Four bosons in a tilted box, in one dimension

Four bosons (ħ = m = 1) move in the continuum between hard walls at x = ±5, in the potential v(x) = 0.05x. They have the Gaussian repulsion w(r) = 4 exp(−r²). E is the lowest level, and E′ the second level.

Bounds, including those on one-particle levels and Onsager's cost, are rounded outwards (lower ones down, upper ones up). Gaps come from the printed numbers.

The lowest one-particle levels are:
orbital | free wavenumber | energy to first order in v | certified at least
1 | (1/10)π | 0.049 + 0 | 0.002
2 | (1/5)π | 0.197 + 0 | 0.206
3 | (3/10)π | 0.444 + 0 | 0.453
4 | (2/5)π | 0.790 + 0 | 0.795
Dropping w gives E ≥ 4 × 0.002 = 0.008.

Onsager: w is positive definite, so the four particles with countercharges 0.7, 0.7, 0.6 and 0.6 at −3.75, −1.25, 1 and 3.5 have energy ≥ 0, self-terms included. In place of their repulsion, v gains 0.7w(|x + 3.75|) + 0.7w(|x + 1.25|) + 0.6w(|x − 1|) + 0.6w(|x − 3.5|), at a cost of ½(4 + 0.7² + 0.7² + 0.6² + 0.6²)w(0) + 0.42w(2.25) + 0.85w(2.5) + 0.84w(4.75) + 0.42w(7.25) ≤ 11.418. The new levels give E ≥ 4 × 1.857 − 11.418 = −3.990, worse than dropping w.

A preliminary trial state gives E ≤ 2.33. Bazley's inequality w ≥ P[P(w + c)⁻¹P]⁻¹P − c holds for any projection P and shift c > 0. If P keeps the orbital products with energy under the cutoff 2.33 + 6c, all others stay at or above 2.33, and a finite matrix gives the bound. Projected singly, the pairs in the orbitals (1,1,1,1), even or odd under exchange, would trade means for harmonic means:
pair | number | ⟨w⟩ | 1/⟨1/(w + 0.02)⟩ − 0.02
(1,1) even | 6 | 1.306 | 0.050
First order is about 0.008 + 6 × 1.306 ≈ 7.844. The cutoff 2.45 keeps 50 states and gives 1.338. The best trial state's main configurations in the first eight orbitals have these uncertified weights.
orbitals | energy | in that matrix's lowest state | in the best trial state
(1,1,1,3) | 3 × 0.002 + 0.453 = 0.459 | 0.2376 | 0.1386
(1,1,1,2) | 3 × 0.002 + 0.206 = 0.212 | 0.2314 | 0.0988
(1,2,2,2) | 0.002 + 3 × 0.206 = 0.620 | 0.0777 | 0.0933
(1,1,2,3) | 2 × 0.002 + 0.206 + 0.453 = 0.663 | 0.0822 | 0.0610
(1,1,4,4) | 2 × 0.002 + 2 × 0.795 = 1.594 | 0.0292 | 0.0602
(1,2,2,4) | 0.002 + 2 × 0.206 + 0.795 = 1.209 | 0.0205 | 0.0381
(1,1,1,4) | 3 × 0.002 + 0.795 = 0.801 | 0.0276 | 0.0354
all others | – | 0.2938 | 0.4746

Rayleigh–Ritz gives upper bounds, and gaps are relative to w's effect, 2.15.
c | cutoff | states | lower | upper | gap | time
0.02 | 2.45 | 50 | 1.33 | 2.68 | 63% | 30 ms
0.3 | 4.13 | 129 | 2.110 | 2.168 | 2.7% | 40 ms
1 | 8.33 | 472 | 2.1511 | 2.1607 | 0.45% | 0.10 s
2 | 14.33 | 1329 | 2.1572 | 2.1589 | 0.079% | 0.83 s
At the fixed cutoff 8.33, c = 0.05 gives 2.1385, c = 0.5 gives 2.1478, c = 1 gives 2.1511 and c = 1.1 gives only the omitted states' 8.33 − 6 × 1.1 = 1.73. Altogether 2.1572 ≤ E ≤ 2.1589.

The same method encloses the other states.
state | bound without w | main orbitals and weight | lower | upper | minus E
second level | 0.212 | (2,2,2,2), 10% | 2.7179 | 2.7198 | [0.5590, 0.5626]
third level | 0.416 | (1,1,1,2), 8% | 3.1373 | 3.1393 | [0.9784, 0.9821]

Other repulsions give:
w | E | E′ − E
0.4 exp(−r²) | [0.57312, 0.57326] | [0.22759, 0.22786]
exp(−r²) | [1.06083, 1.06097] | [0.29933, 0.30147]
2 exp(−r²) | [1.57612, 1.57712] | [0.39848, 0.40148]
6 exp(−r²) | [2.475, 2.504] | [0.636, 0.696]